Casimir inequalities for a spin-(½, 1, ½, 1, 1) Heisenberg branched chain with five sites and two pendant spins per cell

Each cell n ∈ ℤ has spins aₙ, bₙ, cₙ, dₙ and fₙ of lengths ½, 1, ½, 1 and 1 (ħ = 1), and

H = Σₙ [aₙ·bₙ + cₙ·dₙ + aₙ·cₙ + cₙ·fₙ + fₙ·aₙ₊₁].

Bound the ground-state energy per cell, e, in exact rationals by adding angular momenta.

Bounds and percentage ranges are rounded outwards (lower ends down, upper ends up), but a fraction's decimal after ≈ is rounded to the nearest. The gap and percentages come from the printed bounds.

Averaged over n, let x = ⟨aₙ·bₙ + cₙ·dₙ⟩/2, y = ⟨aₙ·cₙ⟩ and z = ⟨cₙ·fₙ + fₙ·aₙ₊₁⟩/2, so that e = 2x + y + 2z. A block here is two groups of spins, with one coupling inside each and one between them. The pairs in a group of total length A add up to [A(A + 1) − Σs(s + 1)]/2, and groups of lengths A ≥ B have a scalar product in [−B(A + 1), AB]. A block's lowest level, averaged over its images under the lattice's symmetries, is a linear inequality on the means, and a linear program combines these.

Single bonds give x ≥ −1, y ≥ −3/4 and z ≥ −1, so e ≥ −2 − 3/4 − 2 = −19/4 = −4.75.

Blocks of three spins:
- a₁·(b₁ + c₁) ≥ −½×(3/2 + 1), so x + y ≥ −5/4 (the last optimum had −7/4).
- c₁·(d₁ + f₁) ≥ −½×(2 + 1), so x + z ≥ −3/2 (was −2).
- a₂·(f₁ + c₂) ≥ −½×(3/2 + 1), so y + z ≥ −5/4 (was −7/4).
Then e = (1/2)(x + y) + (3/2)(x + z) + (1/2)(y + z) ≥ −5/8 − 9/4 − 5/8 = −7/2 = −3.5. An optimal point is x = −3/4, y = −1/2, z = −3/4.

Blocks of four spins:
- a₂·(f₁ + b₂ + c₂) ≥ −½×(5/2 + 1), so x + y + z ≥ −7/4 (was −2).
Then e = (x + y + z) + (x + z) ≥ −7/4 − 3/2 = −13/4 = −3.25. An optimal point is x = −1/2, y = −1/4, z = −1. Such blocks of five or six gain nothing in x, y and z alone.

All two-group blocks of up to six among seven consecutive spins (ordered a₁, b₁, c₁, d₁, f₁, a₂, …), with 19 unknowns, stay at −13/4.

From above, take products of blocks in which two groups at full length are coupled to their least total spin. The projection theorem gives the moments, and a bond between blocks has their product. Periods of 1 and 2 cells were searched.
- Single spins, repeated every two cells: point a₁, d₁, f₁, b₂, c₂ up and b₁, c₁, a₂, d₂, f₂ down. Then x = −1/2, y = −1/4 and z = −1/2, so e ≤ −9/4 = −2.25.
- Pairs, repeated every two cells: couple b₁ with a₁ to total spin ½, pointing up, so that ⟨a₁·b₁⟩ = −1, ⟨bᶻ₁⟩ = 2/3 and ⟨aᶻ₁⟩ = −1/6; likewise d₁ with c₁, pointing down; likewise b₂ with a₂, pointing down; likewise d₂ with c₂, pointing up; point f₂ up and f₁ down. Then x = −1, y = −1/36 and z = −1/6, so e ≤ −85/36 ≈ −2.3611.
- Up to five spins, repeated every two cells: couple d₁ + f₁ + b₂ (spin 3) with c₁ + a₂ (spin 1) to total spin 2, pointing down, so that, for example, ⟨c₁·d₁⟩ = −2/3, ⟨dᶻ₁⟩ = −8/9 and ⟨cᶻ₁⟩ = 1/3; likewise d₂ + f₂ + b₃ with c₂ + a₃, pointing up. Then x = −2/3, y = −1/9 and z = −2/3, so e ≤ −25/9 ≈ −2.7778.

Numerically, locally translation-invariant density matrices on 9 spins certify e ≥ −3.144 (2 s for the best cluster tried), and a matrix-product state of bond dimension 32 certifies e ≤ −3.121 (1 s). The gap between the rational bounds −13/4 and −25/9 is 0.472, about 15% of |e| ≈ 3.121. By the numerical bounds, the rational lower bound's own error is 22 to 28% of that gap.

The matrix-product state has x = −0.761, y = −0.225 and z = −0.687 (uncertified). Its excess over −13/4 is the sum of each inequality's slack times its multiplier:

inequality | slack | multiplier | product
x + y + z ≥ −7/4 | 0.077 | 1 | 0.077
x + z ≥ −3/2 | 0.052 | 1 | 0.052

These products, from the rounded means, add up to 0.129.

With coupling J on the z bonds, e = 2x + y + 2Jz. The inequalities above give:

J | optimal x, y, z | e ≥
0 to 1 | −1, −1/4, −1/2 | −9/4 − J
1 to 4 | −1/2, −1/4, −1 | −5/4 − 2J